A sum of squares for three coupled anharmonic coordinates

(a) A particle in three dimensions has H = −∇² + V with V = x⁴ + x²y² + 2y⁴ + 9y²z² + 9z⁴ + y²/2 + 2z² (ħ²/2m = 1). E₀ is its lowest energy. Enclose E₀ between a sum of squares and a Gaussian.
(b) As in (a), with V = 2x⁴ + x²y² + 2y⁴ + 9y²z² + 9z⁴ + y²/2 + 2z².
(c) As in (a), with V = 4x⁴ + x²y² + 2y⁴ + 9y²z² + 9z⁴ + y²/2 + 2z².

Bounds are rounded outwards (lower ones down, upper ones up). Gaps and percentages come from the rounded numbers as printed.

(a) For any real vector field W, H = ΣAᵢ†Aᵢ + U with Aᵢ = ∂ᵢ + Wᵢ and U = V + div W − |W|². So E₀ ≥ min U.

W = (3x/2, 3y/2, 3z/2) has div W = 9/2 and |W|² = 9x²/4 + 9y²/4 + 9z²/4, so
  U = x⁴ + x²y² + 2y⁴ + 9y²z² + 9z⁴ − 9x²/4 − 7y²/4 − z²/4 + 9/2
    = (x² + y²/2 − 9/8)² + (7/4)(y² + 2z² − 5/28)² + 2z⁴ + 2y²z² + z² + 89/28
and E₀ ≥ 89/28 > 3.17.

W = (x, 2y, 3z) has div W = 6 and |W|² = x² + 4y² + 9z², so
  U = x⁴ + x²y² + 2y⁴ + 9y²z² + 9z⁴ − x² − 7y²/2 − 7z² + 6
    = (x² + y²/4 − 1/2)² + (31/16)(y² + 64z²/31 − 26/31)² + (23/31)(z² − 9/46)² + x²y²/2 + y²z² + 401/92
and E₀ ≥ 401/92 > 4.35.

Upper bound. Let ψ² be Gaussian with variances (α, β, δ) and mean 0, so that its kinetic energy is 1/(4α) + 1/(4β) + 1/(4δ). Here ⟨V⟩ = 3α² + αβ + 6β² + 9βδ + 27δ² + β/2 + 2δ. With α = 3/8, β = 1/4 and δ = 5/32, E₀ ≤ (2/3 + 1 + 8/5) + (27/64 + 3/32 + 3/8 + 45/128 + 675/1024 + 1/8 + 5/16) = 86101/15360 < 5.61.

So 4.35 ≤ E₀ ≤ 5.61, a gap of 23% of the zero-point energy. Numerically (uncertified) E₀ ≈ 5.496. On the same scale the lower bounds 3.17 and 4.35 miss it by 42% and 21%, and the upper by 2.1%.

(b) W = (3x/2, 3y/2, 3z/2) has div W = 9/2 and |W|² = 9x²/4 + 9y²/4 + 9z²/4, so
  U = 2x⁴ + x²y² + 2y⁴ + 9y²z² + 9z⁴ − 9x²/4 − 7y²/4 − z²/4 + 9/2
    = 2(x² + y²/4 − z²/2 − 9/16)² + (15/8)(y² + 22z²/15 − 19/60)² + (67/15)(z² + 11/268)² + 2x²z² + 4y²z² + 246/67
and E₀ ≥ 246/67 > 3.67.

W = (4x/3, 2y, 3z) has div W = 19/3 and |W|² = 16x²/9 + 4y² + 9z², so
  U = 2x⁴ + x²y² + 2y⁴ + 9y²z² + 9z⁴ − 16x²/9 − 7y²/2 − 7z² + 19/3
    = 2(x² + y²/6 − 4/9)² + (35/18)(y² + 72z²/35 − 173/210)² + (27/35)(z² − 43/162)² + x²y²/3 + y²z² + 8873/1944
and E₀ ≥ 8873/1944 > 4.56.

Upper bound. Here ⟨V⟩ = 6α² + αβ + 6β² + 9βδ + 27δ² + β/2 + 2δ. With α = 3/10, β = 1/5 and δ = 3/20, E₀ ≤ (5/6 + 5/4 + 5/3) + (27/50 + 3/50 + 6/25 + 27/100 + 243/400 + 1/10 + 3/10) = 2347/400 < 5.87.

So 4.56 ≤ E₀ ≤ 5.87, a gap of 23% of the zero-point energy. Numerically (uncertified) E₀ ≈ 5.755. On the same scale the lower bounds 3.67 and 4.56 miss it by 36% and 21%, and the upper by 2.0%.

(c) W = (2x, 2y, 2z) has div W = 6 and |W|² = 4x² + 4y² + 4z², so
  U = 4x⁴ + x²y² + 2y⁴ + 9y²z² + 9z⁴ − 4x² − 7y²/2 − 2z² + 6
    = 4(x² + y²/8 − z²/4 − 1/2)² + (31/16)(y² + 42z²/31 − 24/31)² + (161/31)(z² + 1/161)² + 2x²z² + 4y²z² + z² + 618/161
and E₀ ≥ 618/161 > 3.83.

W = (3x/2, 2y, 3z) has div W = 13/2 and |W|² = 9x²/4 + 4y² + 9z², so
  U = 4x⁴ + x²y² + 2y⁴ + 9y²z² + 9z⁴ − 9x²/4 − 7y²/2 − 7z² + 13/2
    = 4(x² + y²/8 − 9/32)² + (31/16)(y² + 64z²/31 − 103/124)² + (23/31)(z² − 11/46)² + y²z² + 221/46
and E₀ ≥ 221/46 > 4.80.

Upper bound. Here ⟨V⟩ = 12α² + αβ + 6β² + 9βδ + 27δ² + β/2 + 2δ. With α = 1/5, β = 1/5 and δ = 3/20, E₀ ≤ (5/4 + 5/4 + 5/3) + (12/25 + 1/25 + 6/25 + 27/100 + 243/400 + 1/10 + 3/10) = 1489/240 < 6.21.

So 4.80 ≤ E₀ ≤ 6.21, a gap of 23% of the zero-point energy. Numerically (uncertified) E₀ ≈ 6.089. On the same scale the lower bounds 3.83 and 4.80 miss it by 37% and 21%, and the upper by 2.0%.